Lehmann's bounds on three ¹Σ⁺ levels of OLi⁹⁺ at R = 0.3 bohr

Two electrons move in the continuum around fixed nuclei: O and Li are a distance R apart, where R = 0.3. In atomic units Ĥ = h₁ + h₂ + 1/r₁₂, with h = −∇²/2 − 8/r_O − 3/r_Li. Energies omit the nuclear repulsion, 24/0.3 = 80. The point group is C∞v, of whose rotations about the z axis only multiples of 45° are used to sort the states. In the sector ¹Σ⁺ (totally symmetric), the levels are E₀ ≤ E₁ ≤ …, with each multiplet counted once. Enclose the lowest few together.

Energy bounds are rounded outwards (lower ones and ρ down, upper ones up), and certified gaps are rounded up. Heights above E₀ and their percentages come from the printed bounds.

The states of h below −3.1 are counted by the eigenvalues above 1 of its Birman–Schwinger kernel. Expanding that in 1300 Sturmians, with a bound on the rest, shows that eigenvalue number 31 is at most 0.906, so there are only 30: 10×σ + 6×π + 3×δ + φ. Gaussian orbitals |i⟩ approximate those, and 5×σ + 3×π + δ more allow for correlation. Bounds on their residuals prove h ≥ Σ eᵢ|i⟩⟨i| − 3.1(1 − P), where P projects on all 43. These are the main ones used below, with their radius about the centre of charge, their mean inverse distance from each kind of centre (which shows where they sit) and their e:

orbital | √⟨r²⟩ | ⟨1/r_O⟩ | ⟨1/r_Li⟩ | e
1σ | 0.219 | 7.98 | 3.62 | −42.236
2σ | 0.448 | 3.06 | 4.07 | −17.595
3σ | 0.708 | 2.25 | 1.59 | −12.386
4σ | 1.1 | 1.28 | 1.50 | −7.297
5σ | 0.99 | 1.29 | 1.33 | −6.934
6σ | 1.5 | 1.06 | 0.85 | −5.862
7σ | 2.1 | 0.71 | 0.79 | −4.005

Without repulsion a configuration has its bare energy, the sum of its e. A state with an electron outside P is only known to lie above −42.236 − 3.1 = −45.336, a ceiling on every bound from these orbitals. Bazley's projection restores part of the repulsion: by Cauchy–Schwarz, 1/r₁₂ is at least the operator that is (Q r₁₂ Q)⁻¹ on a set Q of configurations and 0 elsewhere, so that replacement lowers every level.

Alone in Q, a configuration is lifted by 1/⟨r₁₂⟩, which is less than its true ⟨1/r₁₂⟩, while the others stay at their bare energies. The lowest few are:

sector | configuration | bare | ⟨r₁₂⟩ | bare + 1/⟨r₁₂⟩ | ⟨1/r₁₂⟩
¹Σ⁺ | (1σ)² | −42.236 − 42.236 = −84.472 | 0.2691 | −80.76 | 5.04
¹Σ⁺ | 1σ 2σ | −42.236 − 17.595 = −59.831 | 0.4404 | −57.56 | 3.15
¹Σ⁺ | 1σ 3σ | −42.236 − 12.386 = −54.622 | 0.6636 | −53.12 | 2.12
¹Σ⁺ | 1σ 4σ | −42.236 − 7.297 = −49.533 | 1.091 | −48.62 | 1.27
¹Σ⁺ | 1σ 5σ | −42.236 − 6.934 = −49.170 | 0.9445 | −48.11 | 1.30
¹Σ⁺ | 1σ 6σ | −42.236 − 5.862 = −48.098 | 1.391 | −47.38 | 1.02
¹Σ⁺ | 1σ 7σ | −42.236 − 4.005 = −46.241 | 2.008 | −45.74 | 0.701

That projection supplies a ρ ≤ Eₙ. Take the lowest n Ritz functions ψ of K correlated Gaussians, with upper bounds λ and residuals r = (Ĥ − λ)ψ. If their matrix of (Ĥ − x)(Ĥ − ρ) has k negative eigenvalues, then at least k levels lie between x and ρ, so Eₙ₋ₖ > x. That is Lehmann's bound. Even with half its kinetic energy, h is certified to stay above −76. So with T the electrons' kinetic energy and any s > 0, Ĥ + c ≥ (T + s)/2 for c = 152 + s/2. Dividing the product by Ĥ + c gives a weighted bound, in which (ρ + c)μ takes the place of ‖r‖² when x is near λ, for a certified μ ≥ 2⟨r|(T + s)⁻¹|r⟩. For comparison, "one by one" estimates the gap from applying that to single functions from the top down, each taking as its ρ the better of the result for the level above and Bazley's bound on it.

¹Σ⁺ has 15·16/2 (σ⊗σ) + 9·10/2 (π⊗π) + 4·5/2 (δ⊗δ) + 1·2/2 (φ⊗φ) = 176 configurations. With Q made from the lowest orbitals:

orbitals | size of Q | E₀ ≥ | E₁ ≥ | E₂ ≥ | E₃ ≥
1 | 1 | −80.756 | −59.831 | −54.622 | −49.533
2 | 3 | −80.681 | −57.508 | −54.622 | −49.533
4 | 4 | −80.664 | −57.505 | −54.622 | −49.533
5 | 7 | −80.576 | −57.501 | −53.038 | −49.533
7 | 16 | −80.558 | −57.404 | −53.033 | −48.561
13 | 22 | −80.551 | −57.399 | −53.031 | −48.559
18 | 47 | −80.522 | −57.367 | −52.961 | −48.513
30 | 83 | −80.510 | −57.366 | −52.940 | −48.513
36 | 121 | −80.379 | −57.205 | −52.834 | −48.426
43 | 176 | −79.894 | −56.975 | −52.673 | −48.355

Take n = 3, ρ = −48.36, s = 50 and c = 177. In brackets is each Ritz value's gap to its weighted lower bound, with both rounded outwards:

K | λ₀ | λ₁ | λ₂ | seconds
12 | −79.324 (2.601) | −56.072 (19.008) | −52.129 (20.583) | 0.6
24 | −79.517 (0.547) | −56.653 (4.810) | −52.521 (3.944) | 1.3
48 | −79.563 (0.098) | −56.796 (0.525) | −52.591 (0.737) | 2.9
96 | −79.5719 (0.0074) | −56.810 (0.054) | −52.602 (0.069) | 8.2
192 | −79.57254 (0.00083) | −56.8118 (0.0058) | −52.6032 (0.0073) | 24
384 | −79.572609 (0.000063) | −56.81202 (0.00055) | −52.60330 (0.00080) | 91

At K = 384, the certified gaps compare with the estimates from the matrix's diagonal alone:

level | ‖r‖²/(ρ − λ) | unweighted gap | μ(ρ + c)/(ρ − λ) | weighted gap | one by one
E₀ | 20.6/31.212609 ≈ 0.66 | 0.67 | 1.49×10⁻⁵·128.64/31.212609 ≈ 6.1×10⁻⁵ | 0.000063 | 7.9×10⁻⁵
E₁ | 17.8/8.45202 ≈ 2.1 | 2.2 | 3.59×10⁻⁵·128.64/8.45202 ≈ 0.00055 | 0.00055 | 0.0011
E₂ | 22.0/4.24330 ≈ 5.2 | 5.1 | 2.63×10⁻⁵·128.64/4.24330 ≈ 0.00080 | 0.00080 | 0.00080

level | leading configurations (uncertified) | best enclosure | height above E₀
E₀ | (1σ)² over 99% | [−79.572672, −79.572609] | —
E₁ | 1σ 2σ 99% | [−56.81257, −56.81202] | [22.760039, 22.760652] (±0.0013%)
E₂ | 1σ 3σ 98% | [−52.60410, −52.60330] | [26.968509, 26.969372] (±0.0016%)